Anisotropic three-photon Rabi model with a Stark term and a Kerr term: bounds on ⟨a†²a²⟩

A doublet (σz = ±1, σ₊ = σ₋† = |↑⟩⟨↓|) couples to an untruncated oscillator a. In units of a's quantum,
H = a†a + 0.1σz − 0.25σz a†a + 0.5a†²a² + 0.15(a³σ₊ + a†³σ₋) + 0.05(a†³σ₊ + a³σ₋).
Enclose ⟨a†²a²⟩ in the lowest of the states that H connects to |0,↓⟩ (no quanta).

Bounds are rounded outwards (lower ones down, upper ones up), and pivots are rounded down. Widths come from the printed numbers.

a³σ₊ annihilates |0,↓⟩, and a†³σ₊ and a†³σ₋ alternately generate |0,↓⟩, |3,↑⟩, |6,↓⟩, |9,↑⟩, |12,↓⟩, …. In this chain d(n) = ⟨n|H|n⟩ and β(n) = ⟨n−1|H|n⟩², counting sites from 0.
|6j,↓⟩: d(2j) = 6j − 0.1 + 0.25(6j) + 0.5(6j)(6j−1) = 18j² + 4.5j − 0.1, β(2j) = 0.0225(6j)(6j−1)(6j−2).
|6j+3,↑⟩: d(2j+1) = (6j+3) + 0.1 − 0.25(6j+3) + 0.5(6j+3)(6j+2) = 18j² + 19.5j + 5.35, β(2j+1) = 0.0025(6j+3)(6j+2)(6j+1).
Thus d = −0.1, 5.35, 22.4, 42.85, 80.9, 116.35, 175.4, 225.85, … and β = 0, 0.015, 2.7, 1.26, 29.7, 6.825, 110.16, 19.95, ….

The lowest state is a trial state for H + εa†²a², whose lowest level therefore obeys E(ε) ≤ E(0) + ε⟨a†²a²⟩. So E(0) is needed from above, and E(±ε) from below. The state ψ = (50, −1) has Σψ² = 2501 and Σdψ² = −250 + 5.35 = −244.65, and the links subtract 2(50√0.015) ≥ 12.24, so ⟨H⟩ ≤ (−244.65 − 12.24)/2501 ≤ −0.1027. Its own value of a†²a², (6)/2501 ≈ 0.00240, is no bound.

For ε = 0.05, d(2j) = 19.8j² + 4.2j − 0.1 and d(2j+1) = 19.8j² + 21j + 5.65. For any weight q > 0, a link can lower the energy by at most qψ(n)² + (β/q)ψ(n−1)², by a completed square. So H ≥ diag R, with R(n) = d(n) − q(n) − β(n+1)/q(n+1) and q(0) = 0. The weights q(2j) = 0.4(6j)(6j−1) and q(2j+1) = 0.4(6j+3)(6j+2) give
R(2j) = 19.8j² + 4.2j − 0.1 − 0.4(6j)(6j−1) − 0.00625(6j+1) = 5.4j² + 6.5625j − 0.10625,
R(2j+1) = 19.8j² + 21j + 5.65 − 0.4(6j+3)(6j+2) − 0.05625(6j+4) = 5.4j² + 8.6625j + 3.025.
Beyond site 3, R(n) ≥ R(4) = 34.61875 ≥ x = −0.1028, so there the pivots of H − x, eliminated inwards by p(n) = d(n) − x − β(n+1)/p(n+1), are at least q(n). From q(4) = 52.8, rounding down:
p(3): 46.5528 − 29.7/52.8 → 45.9903
p(2): 24.0028 − 1.26/45.9903 → 23.9754
p(1): 5.7528 − 2.7/23.9754 → 5.6401
p(0): 0.0028 − 0.015/5.6401 → 0.0001
All are positive, so E(0.05) ≥ −0.1028.

For ε = −0.05, d(2j) = 16.2j² + 4.8j − 0.1 and d(2j+1) = 16.2j² + 18j + 5.05. The same q gives R(2j) = 1.8j² + 7.1625j − 0.10625 and R(2j+1) = 1.8j² + 5.6625j + 2.425. Beyond site 3, R(n) ≥ R(5) = 20.95 ≥ x = −0.1031, and from q(4) = 52.8:
p(3): 39.3531 − 29.7/52.8 → 38.7906
p(2): 21.0031 − 1.26/38.7906 → 20.9706
p(1): 5.1531 − 2.7/20.9706 → 5.0243
p(0): 0.0031 − 0.015/5.0243 → 0.0001
So E(−0.05) ≥ −0.1031.

Hence ⟨a†²a²⟩ ≥ (−0.1028 + 0.1027)/0.05 = −0.002 (which is trivial) and ⟨a†²a²⟩ ≤ (−0.1027 + 0.1031)/0.05 = 0.008. With more digits in the energies, and ⟨a†²a²⟩ ≈ 0.00325 as the scale:
last site kept | ε | lower | upper | width/⟨a†²a²⟩
1 | ±0.1 | 0.0017 | 0.0050 | 1.0
1 | ±0.01 | −0.009 | 0.016 | 7.7
1 | ±0.001 | −0.12 | 0.13 | 77
3 | ±0.1 | 0.00290 | 0.00369 | 0.24
3 | ±0.01 | 0.003209 | 0.003288 | 0.024
3 | ±0.001 | 0.003242 | 0.003253 | 0.0034
5 | ±0.1 | 0.00290 | 0.00369 | 0.24
5 | ±0.01 | 0.003209 | 0.003287 | 0.024
5 | ±0.001 | 0.0032440 | 0.0032518 | 0.0024

The curvature −E″(0) ≈ 0.0077 adds about 0.0077|ε| to the width at small ε, while errors in the energies are divided by |ε|. From the row with last site 5 and ε = ±0.001, 0.0032440 ≤ ⟨a†²a²⟩ ≤ 0.0032518.